Frustrating spins 1 on a fan of 3 triangles

All 5 sites have spin s = 1. H = Σ J Sᵢ·Sⱼ over 7 bonds:
J = 2 on 2–5, 3–5
J = 1 on 1–2, 3–4
J = x on 1–5, 2–3, 4–5
As x rises from 0, bound the first point x* at which the ground state's total spin changes.

Bounds are rounded outwards (lower ones down, upper ones up), and the intercepts and slopes of the states' lines are rounded up. Percentages come from the printed bounds.

Write H = A + xB. For x ≤ 0, Lieb–Mattis applies to the sublattices {1,4,5} and {2,3}, of spins 3×1 = 3 and 2×1 = 2, so S = 1. Let E be the lowest energy with S = 1, and F that of the other 5 sectors. Certified diagonalization (<0.1 s) gives, at x = 0:
S | multiplets | energy ≥ | slope ⟨B⟩ ≤
0 | 6 | −8.084 | 1.580
1 | 15 | −8.620 | 2.591
2 | 15 | −7.070 | 2.268
3 | 10 | −4.839 | 1.328
4 | 4 | −0.450 | 2.113
The one sector left out has energy ≥ 5.999.

Split B into solvable pieces, with S(…) summing spins:
  S₅·S(1,4) ≥ −1×(2 + 1) = −3
  S₂·S₃ ≥ −1×(1 + 1) = −2
So B ≥ −3 − 2 = −5. By Weyl, F ≥ −8.084 − 5x while E's state at x = 0 gives E ≤ −8.619 + 2.591x, so x* ≥ 0.535/7.591 ≥ 0.0704.

E and F are concave, so they lie above their chords and below their states' lines ⟨A⟩ + x⟨B⟩. The spin holds while one of E's lines is under F's chords, and has changed once one of F's lines is under E's chords. A coarse scan first finds the spin changed at x = 1, so start there.
x = 1: E ≥ −7.017 with line −5.944 − 1.071x, and F ≥ −7.137 (S = 0) with line −6.802 − 0.334x.
  −8.619 + 2.591x minus F's chord is −0.535 at 0 and 1.109 at 1, so x* ≥ 1×0.535/1.644 ≥ 0.32.
  −6.802 − 0.334x minus E's chord is 1.818 at 0 and −0.119 at 1, so x* ≤ 1×1.818/1.937 ≤ 0.94.
x = 0.5: E ≥ −7.432 with line −8.448 + 2.035x, and F ≥ −7.394 (S = 0) with line −7.943 + 1.101x.
  [0, 0.5] is safe: at worst, at 0.5, −7.430 < −7.394.
  −8.448 + 2.035x minus F's chord is −0.0365 at 0.5 and 0.724 at 1, so x* ≥ 0.5 + 0.5×0.0365/0.7605 ≥ 0.52.
  −6.802 − 0.334x minus E's chord is 0.463 at 0.5 and −0.119 at 1, so x* ≤ 0.5 + 0.5×0.463/0.582 ≤ 0.90.
x = 0.7: E ≥ −7.085 with line −8.017 + 1.334x, and F ≥ −7.21 (S = 0) with line −7.705 + 0.709x.
  −8.448 + 2.035x minus F's chord is −0.0365 at 0.5 and 0.1865 at 0.7, so x* ≥ 0.5 + 0.2×0.0365/0.223 ≥ 0.532.
  −7.943 + 1.101x minus E's chord is 0.0395 at 0.5 and −0.0873 at 0.7, so x* ≤ 0.5 + 0.2×0.0395/0.1268 ≤ 0.563.
x = 0.55: E ≥ −7.3324 with line −8.3833 + 1.911x, and F ≥ −7.3405 (S = 0) with line −7.9004 + 1.0182x.
  −8.3833 + 1.911x minus F's chord is −0.0338 at 0.5 and 0.00825 at 0.55, so x* ≥ 0.5 + 0.05×0.0338/0.04205 ≥ 0.5401.
  −7.9004 + 1.0182x minus E's chord is 0.0407 at 0.5 and −0.00799 at 0.55, so x* ≤ 0.5 + 0.05×0.0407/0.04869 ≤ 0.5418.

So 0.5401 ≤ x* ≤ 0.5418. The width is 0.31% of the lower end, and Weyl's bound reached 13% of that end. To first order in x, S = 0 would cross at (−8.084 + 8.62)/(2.591 − 1.58) ≈ 0.530. Classical spins start to cant near 0.500. Further diagonalization finds a ground state with S = 0 at x = 0.543 and 1; S = 1 at x = 1.5, 2, 3, 5 and 10.